Casimir bounds for Mn₁₆ as a ring of 4 linked cubanes

Sites 1, 5, 9, 13 are Mn³⁺ (s = 2); sites 2, 3, 4, 6, 7, 8, 10, 11, 12, 14, 15, 16 are Mn²⁺ (s = 5/2). H = Σ J Sᵢ·Sⱼ over 28 bonds (model values, cm⁻¹):
J = 10 on 1–4, 5–8, 9–12, 13–16
J = −4 on 1–2, 1–3, 5–6, 5–7, 9–10, 9–11, 13–14, 13–15
J = −2 on 1–16, 4–5, 8–9, 12–13
J = 1 on 2–3, 2–4, 3–4, 6–7, 6–8, 7–8, 10–11, 10–12, 11–12, 14–15, 14–16, 15–16
Bound E₀, the lowest of its 1.4×10¹² energies, by splitting H into solvable pieces.

Bounds, including those in the coupled state's steps, are rounded outwards (lower ones down, upper ones up). Gaps, the slack and its shares come from the printed numbers.

If H is a sum of pieces, E₀ is at least the sum of their lowest eigenvalues. S(A) sums the spins on the sites A, so S(A)² = Σ s(s+1) + 2Σ Sᵢ·Sⱼ. Two such spins of sizes a and b, coupled to c (written a ⊗ b → c), have S(A)·S(B) = [c(c+1) − a(a+1) − b(b+1)]/2. Images are under the 64 symmetries generated by (14 15), (6 7), (10 11), (2 3) and (1 5 9 13)(2 6 10 14)(3 7 11 15)(4 8 12 16).

Minimizing each bond, E₀ ≥ −8×4×2×(5/2) − 4×10×2×(5/2 + 1) − 4×2×2×(5/2) − 12×(5/2)×(5/2 + 1) = −585. That would need S₄·S(1,2,3) = −7 − 2×8.75 = −24.5, below its minimum −20.

A star is a site with some of its neighbours. A linear program shares the couplings among stars:
  0.5 S₄·S(1,2,3) ≥ −0.5×(5/2)×(7 + 1) = −10; likewise S₈·S(5,6,7), S₁₂·S(9,10,11) and S₁₆·S(13,14,15)
  0.5 S₂·S(3,4) ≥ −0.5×(5/2)×(5 + 1) = −7.5 [8 images]
  −4 S₁·S₂ ≥ −4×2×(5/2) = −20; likewise S₁·S₃, S₅·S₆, S₅·S₇, S₉·S₁₀, S₉·S₁₁, S₁₃·S₁₄ and S₁₃·S₁₅
  9.5 S₁·S₄ ≥ −9.5×2×(5/2 + 1) = −66.5; likewise S₅·S₈, S₉·S₁₂ and S₁₃·S₁₆
  −2 S₁·S₁₆ ≥ −2×2×(5/2) = −10; likewise S₄·S₅, S₈·S₉ and S₁₂·S₁₃
Pairs in several pieces get their full J: 9.5 + 0.5 = 10 on 1–4; 2×0.5 = 1 on 2–3, 2–4 (and pairs equivalent by symmetry). So E₀ ≥ −4×10 − 8×7.5 − 8×20 − 4×66.5 − 4×10 = −566. No weights do better: ⟨Sᵢ·Sⱼ⟩ = 5 on 1–2, 1–16; −7 on 1–4; −8.5 on 2–3; −6.5 on 2–4 (and images) obeys all such inequalities at this energy. But it makes S(2,3,4)² = 26.25 + 2×(−8.5 − 2×6.5) = −16.75, below its minimum 0.75.

Adding triangles and tetrahedra:
  0.5 S(2,3,4)² ≥ 0.5×(1/2)×(3/2) = 0.375; likewise S(6,7,8)², S(10,11,12)² and S(14,15,16)²
  −4 S₁·S₂ ≥ −4×2×(5/2) = −20; likewise S₁·S₃, S₅·S₆, S₅·S₇, S₉·S₁₀, S₉·S₁₁, S₁₃·S₁₄ and S₁₃·S₁₅
  10 S₁·S₄ ≥ −10×2×(5/2 + 1) = −70; likewise S₅·S₈, S₉·S₁₂ and S₁₃·S₁₆
  −2 S₁·S₁₆ ≥ −2×2×(5/2) = −10; likewise S₄·S₅, S₈·S₉ and S₁₂·S₁₃
Subtract the squares' s(s+1) terms, 6×8.75 = 52.5. So E₀ ≥ 4×0.375 − 8×20 − 4×70 − 4×10 − 52.5 = −531. Bicliques such as S(1,2)·S(3,4) gain nothing.

S(A)², S(B)² and S(A)·S(B) commute, so mixed pieces are solvable too, bonded or not:
  S₄·S(1,2,3) ≥ −(5/2)×(7 + 1) = −20; likewise S₈·S(5,6,7), S₁₂·S(9,10,11) and S₁₆·S(13,14,15)
  −4 S₁·S(2,3) + 0.5 S(2,3)² is least at 2 ⊗ 5 → 7: −4×10 + 0.5×30 = −25 [4 images]
  9 S₁·S₄ ≥ −9×2×(5/2 + 1) = −63; likewise S₅·S₈, S₉·S₁₂ and S₁₃·S₁₆
  −2 S₁·S₁₆ ≥ −2×2×(5/2) = −10; likewise S₄·S₅, S₈·S₉ and S₁₂·S₁₃
Pairs in several pieces get their full J: 9 + 1 = 10 on 1–4 (and pairs equivalent by symmetry). Subtract the squares' s(s+1) terms, 4×8.75 = 35. So E₀ ≥ −4×20 − 4×25 − 4×63 − 4×10 − 35 = −507.

Any state's mean energy bounds E₀ from above. A collinear state with 4, 5, 6, 7, 12, 13, 14, 15 down frustrates 2–3, 6–7, 10–11, 14–15 and gives −4×50 − 8×20 − 4×10 − 8×6.25 + 4×6.25 = −425. In a coupled state Sᵢ acts as gᵢS(A) (projection theorem), with g = 1 at first. Joining A to B adds the energy K times the product S(A)·S(B), where K = Σ J gᵢgⱼ over the bonds between them:
  Align S(1,2,3) to 7: g = 2/7 for s = 2 and 5/14 for s = 5/2, inner bonds −2×4×5 + 1×6.25 = −33.75.
  Align S(5,6,7) to 7: g = 2/7 for s = 2 and 5/14 for s = 5/2, inner bonds −2×4×5 + 1×6.25 = −33.75.
  Align S(9,10,11) to 7: g = 2/7 for s = 2 and 5/14 for s = 5/2, inner bonds −2×4×5 + 1×6.25 = −33.75.
  Align S(13,14,15) to 7: g = 2/7 for s = 2 and 5/14 for s = 5/2, inner bonds −2×4×5 + 1×6.25 = −33.75.
  S(1,2,3) with S₄, 7 ⊗ 5/2 → 9/2: product (24.75 − 56 − 8.75)/2 = −20, K = 10×(2/7) + 2×1×(5/14) = 25/7, energy −500/7; g scales by (56 − 20)/24.75 = 16/11 and −5/11.
  S(9,10,11) with S₁₂, 7 ⊗ 5/2 → 9/2: product (24.75 − 56 − 8.75)/2 = −20, K = 10×(2/7) + 2×1×(5/14) = 25/7, energy −500/7; g scales by (56 − 20)/24.75 = 16/11 and −5/11.
  S(5,6,7) with S₈, 7 ⊗ 5/2 → 9/2: product (24.75 − 56 − 8.75)/2 = −20, K = 10×(2/7) + 2×1×(5/14) = 25/7, energy −500/7; g scales by (56 − 20)/24.75 = 16/11 and −5/11.
  S(1,2,3,4) with S(9,10,11,12), 9/2 ⊗ 9/2 → 9: product (90 − 24.75 − 24.75)/2 = 20.25, K = 0, energy 0; g scales by 1/2 and 1/2.
  S(13,14,15) with S₁₆, 7 ⊗ 5/2 → 9/2: product (24.75 − 56 − 8.75)/2 = −20, K = 10×(2/7) + 2×1×(5/14) = 25/7, energy −500/7; g scales by (56 − 20)/24.75 = 16/11 and −5/11.
  S(5,6,7,8) with S(13,14,15,16), 9/2 ⊗ 9/2 → 9: product (90 − 24.75 − 24.75)/2 = 20.25, K = 0, energy 0; g scales by 1/2 and 1/2.
  S(1,2,3,4,9,10,11,12) with S(5,6,7,8,13,14,15,16), 9 ⊗ 9 → 0: product (0 − 90 − 90)/2 = −90, K = −4×2×(−5/22)×(16/77) = 320/847, energy < −34.00.
So E₀ ≤ −4×33.75 − 4×500/7 − 34.00 < −454.71, with S = 0.

method | certified E₀ | relative gap to −467.32
28 bonds | ≥ −585.00 | 25%
+ 120 stars | ≥ −566.00 | 21%
+ 20 triangles and tetrahedra | ≥ −531.00 | 14%
+ 12 bicliques | ≥ −531.00 | 14%
16 pieces as above | ≥ −507.00 | 8.5%
SDP, ⟨O†O⟩ ≥ 0 for O linear in the spins (19 moments, <0.1 s) | ≥ −614.66 | 32%
SDP, O quadratic (723 moments, 2 s) | ≥ −467.82 | 0.11%
collinear | ≤ −425.00 | 9.1%
coupled | ≤ −454.71 | 2.7%
matrix-product state (80 multiplets kept, S = 0, 6 s) | ≤ −467.32 | 0

Uncertified ⟨Sᵢ·Sⱼ⟩, averaged over images, in the matrix-product state (coupled state in brackets): 4.85 (5.00) on 1–2, −6.25 (−5.71) on 1–4, 4.26 (4.25) on 1–16, 6.25 (6.25) on 2–3, −6.66 (−7.14) on 2–4. The last split's slack, −467.32 + 507 = 39.68, divides among its pieces by how far their means in that state (from unrounded correlations) exceed their minima:
piece | mean | minimum | share with images
9 S₁·S₄ | −56.2 | −63 | 69%
−2 S₁·S₁₆ | −8.52 | −10 | 15%
−4 S₁·S(2,3) + 0.5 S(2,3)² | −23.77 | −25 | 12%
S₄·S(1,2,3) | −19.57 | −20 | 4%